Is the CCSD density matrix that of any state? CHNO₃ (SMILES O=C[N+](=O)[O-]) with its O1–C–N–O2 dihedral at 140°, (8e, 8o)

The model geometry is planar Cs, with these bond lengths in Å: C–O1 1.18; C–N 1.53; N–O2 1.21; N–O3 1.20; C–H 1.10. Angles: O1–C–N 121°, O2–N–C 115°, O3–N–C 117°, H–C–N 110°. Dihedral: O1–C–N–O2 180°. From there the two halves turn rigidly about C–N, until the dihedral O1–C–N–O2 is 140°. H is the Coulomb Hamiltonian of 8 electrons in the 8 natural orbitals of a singlet CASSCF/6-31G solution, with 15 inner orbitals kept full. This finite model is defined by its integrals in double precision, and its lower bounds say nothing about the continuum.

Orbitals (main atomic weights):
1: σ(C–N, N–O2); N 2s 27%, N 2p 26%, O2 2p 25%
2: σ(C–N, N–O2); N 2p 43%, O2 2p 32%
3: π(C–O1); O1 2p 55%, C 2p 38%
4: mixed; O2 2p 62%, O3 2p 23%
5: π*(C–O, N–O); N 2p 27%, O2 2p 26%, O3 2p 19%
6: π*(C–O1, C–N); C 2p 45%, O1 2p 27%
7: σ*(N–O2); O2 2p 32%, N 2s 26%, N 2p 17%
8: σ*(C–N); N 2p 35%, C 2p 29%, C 2s 15%

The determinant Φ with occupations |22220000⟩ lies at −317.1365 hartree. E is H's lowest singlet eigenvalue, in millihartree (mEh) from there, and −E will be called the correlation energy. Which positivity conditions do the CCSD moments break, and does that take the CCSD energy below E?

Energy bounds are rounded outwards (lower ones down, upper ones up), and the Hartree–Fock, MP2, CCSD and CCSD(T) energies towards E. The bounds' gaps, and the percentages that follow, come from the printed numbers.

⟨H⟩ is linear in the one- and two-electron density matrices (the moments), so its minimum under conditions that every state obeys is a lower bound, here certified in interval arithmetic. The minimizing moments are called the optimum. With annihilators a, occupations n = a†a and their total N, ⟨B†B⟩ ≥ 0 for any linear combination B of monomials aa (D), a†a† (Q) or a†a (G). For aaa (T1) or a†aa (T2), the three-electron terms cancel in ⟨B†B + BB†⟩ ≥ 0. The moments are spin-invariant, and obey the sum rules ⟨X(N − 8)⟩ = ⟨XS_z⟩ = 0 for X = 1 or a†a.

Full CI (1,764 singlet functions) gives a state Ψ with the leading weights |22220000⟩ 0.875, |22202000⟩ 0.031, |22020200⟩ 0.017, |22021100⟩ 0.014, |22201100⟩ 0.0097, |22111100⟩ 0.0085. Ψ proves E ≤ −161.191 and is numerically exact, so a lower bound's gap to that is its own slack. MP2, CCSD (iterated from the CISD amplitudes) and CCSD(T) are floating-point values for the same H, on the restricted Hartree–Fock solution that Φ relaxes to. Its HOMO–LUMO gap is 0.59 hartree. In mEh from Φ, it lies at −2.213, MP2 at −119.921, CCSD at −159.258 and CCSD(T) at −160.621.

The CCSD moments are symmetrized matrix elements between its left (Λ) and right states. They obey the sum rules and give its energy, but since the two states differ, squares need not be positive. Like the optima, they are uncertified. In this selection, n with no arrow counts both spins, and S is an orbital's spin.
rounded mean of | Ψ | CCSD | DQG+T1+T2 | DQG
n₁ | 1.979 | 1.980 | 1.979 | 1.973
n₂ | 1.968 | 1.969 | 1.967 | 1.965
n₃ | 1.907 | 1.907 | 1.907 | 1.905
n₄ | 1.885 | 1.892 | 1.885 | 1.872
n₅ | 0.124 | 0.117 | 0.124 | 0.137
n₆ | 0.085 | 0.084 | 0.085 | 0.087
n₇ | 0.028 | 0.027 | 0.029 | 0.031
n₈ | 0.024 | 0.024 | 0.025 | 0.030
a†₅↑a†₅↓a₄↓a₄↑ | −0.174 | −0.169 | −0.174 | −0.189
a†₆↑a†₆↓a₃↓a₃↑ | −0.136 | −0.137 | −0.136 | −0.140
a†₅↑a†₅↓a₃↓a₃↑ | −0.071 | −0.070 | −0.071 | −0.072
S₅·S₆ | −0.025 | −0.026 | −0.025 | −0.024
S₃·S₄ | −0.008 | −0.008 | −0.008 | −0.009

An eigenvalue is the least value of a condition's mean square over B with coefficients of norm 1. For the CCSD moments:
condition | eigenvalue | its operator B
D | −0.00031 | 0.88 a₆↓a₆↑ + 0.30 a₆↓a₅↑ − 0.30 a₆↑a₅↓ + 0.10 a₄↓a₄↑ + …
Q | −0.00016 | 0.54 a†₄↑a†₄↓ − 0.37 a†₂↑a†₂↓ + 0.36 a†₃↑a†₄↓ − 0.36 a†₃↓a†₄↑ − 0.32 a†₁↑a†₁↓ + …
G | −0.00021 | 0.76 a†₄↑a₆↓ + 0.39 a†₃↑a₆↓ + 0.25 a†₄↑a₅↓ − 0.24 a†₁↑a₇↓ − 0.23 a†₂↑a₈↓ + …
T1 | above −10⁻⁵ | –
T2 | −0.0011 | 0.37 n₅↓a₅↑ + 0.36 n₆↓a₅↑ + 0.24 n₃↓a₆↑ + 0.24 n₃↑a₆↑ + 0.22 n₆↑a₅↑ + …

CCSD violates D, for example on orbitals 2 [σ(C–N, N–O2)], 4 [mixed], 5 [π*(C–O, N–O)] and 6 [π*(C–O1, C–N)]. Take B₁ = a₄↑a₂↑ and B₂ = a₆↑a₅↑.
rounded mean of | Ψ | CCSD
B₁†B₁ = n₂↑n₄↑ | 0.928889 | 0.931762
B₂†B₂ = n₅↑n₆↑ | 0.002591 | −0.000002
B₁†B₂ = a†₂↑a†₄↑a₆↑a₅↑ | 0.004999 | 0.004637
The last column's −0.000002 for B₂ is already impossible, and the cross term makes it worse. For B = B₁ − 121B₂, ⟨B†B⟩ = 0.931762 − 14641×0.000002 − 242×0.004637 = −0.219674, against 37.653962 in Ψ.

CCSD violates Q, for example on orbitals 3 [π(C–O1)] and 4 [mixed]. For B = a†₃↑a†₄↑, B†B = (1−n₃↑)(1−n₄↑) = 1 − n₃↑ − n₄↑ + n₃↑n₄↑ has the mean 0.00255 in Ψ, but −0.00003 in CCSD.

CCSD violates G, for example on orbitals 3 [π(C–O1)], 4 [mixed], 5 [π*(C–O, N–O)] and 6 [π*(C–O1, C–N)]. Take B₁ = a†₄↑a₅↓, B₂ = a†₃↑a₆↓ and B₃ = a†₃↑a₅↓.
rounded mean of | Ψ | CCSD
B₁†B₁ = (1−n₄↑)n₅↓ = n₅↓ − n₄↑n₅↓ | 0.042221 | 0.038696
B₂†B₂ = (1−n₃↑)n₆↓ = n₆↓ − n₃↑n₆↓ | 0.030826 | 0.030196
B₃†B₃ = (1−n₃↑)n₅↓ = n₅↓ − n₃↑n₅↓ | 0.017589 | 0.015447
B₁†B₂ = a†₅↓a₄↑a†₃↑a₆↓ = −a†₃↑a†₅↓a₆↓a₄↑ | 0.011269 | 0.011601
B₁†B₃ = −n₅↓a†₃↑a₄↑ | 0.004212 | 0.004082
B₂†B₃ = (1 − n₃↑)a†₆↓a₅↓ | −0.017927 | −0.018829
For B = 4B₁ − 9B₂ − 12B₃, the last column gives ⟨B†B⟩ = 16×0.038696 + 81×0.030196 + 144×0.015447 − 72×0.011601 − 96×0.004082 − 216×0.018829 = −0.004828, against 0.617306 in Ψ.

The lower bounds L are:
conditions | L | gap over −E | seconds
DQ | −934.551 | 480% | 0.5
DQG | −172.313 | 6.9% | 0.9
DQG+T1 | −164.682 | 2.2% | 1.7
DQG+T1+T2 | −161.659 | 0.29% | 19
Each comes with an identity ⟨H⟩ − L = a sum of squares, which holds for any moments that obey the sum rules. Split by condition, the certificates found give, in mEh:
certificate | moments | D | Q | G | T1 | T2 | rounding | ⟨H⟩ − L
DQ | Ψ | 450.704 | 322.655 | – | – | – | 0.001 | 773.360
DQ | CCSD | 450.292 | 325.000 | – | – | – | 0.001 | 775.293
DQG | Ψ | 1.015 | 1.088 | 9.017 | – | – | 0.002 | 11.122
DQG | CCSD | 0.966 | 1.142 | 10.947 | – | – | 0.000 | 13.055
DQG+T1 | Ψ | 0.193 | 0.166 | 1.778 | 1.352 | – | 0.002 | 3.491
DQG+T1 | CCSD | 0.092 | 0.130 | 3.837 | 1.366 | – | −0.001 | 5.424
DQG+T1+T2 | Ψ | 0.002 | 0.006 | 0.228 | 0.004 | 0.227 | 0.001 | 0.468
DQG+T1+T2 | CCSD | 0.005 | 0.013 | 0.923 | 0.007 | 1.453 | 0.000 | 2.401

CCSD is at least 1.933 mEh above E (about 1.2% of −E), although no state has its moments. CCSD(T) is at least 0.570 mEh above E (about 0.35% of −E). MP2 is at least 41.270 mEh above E (about 26% of −E).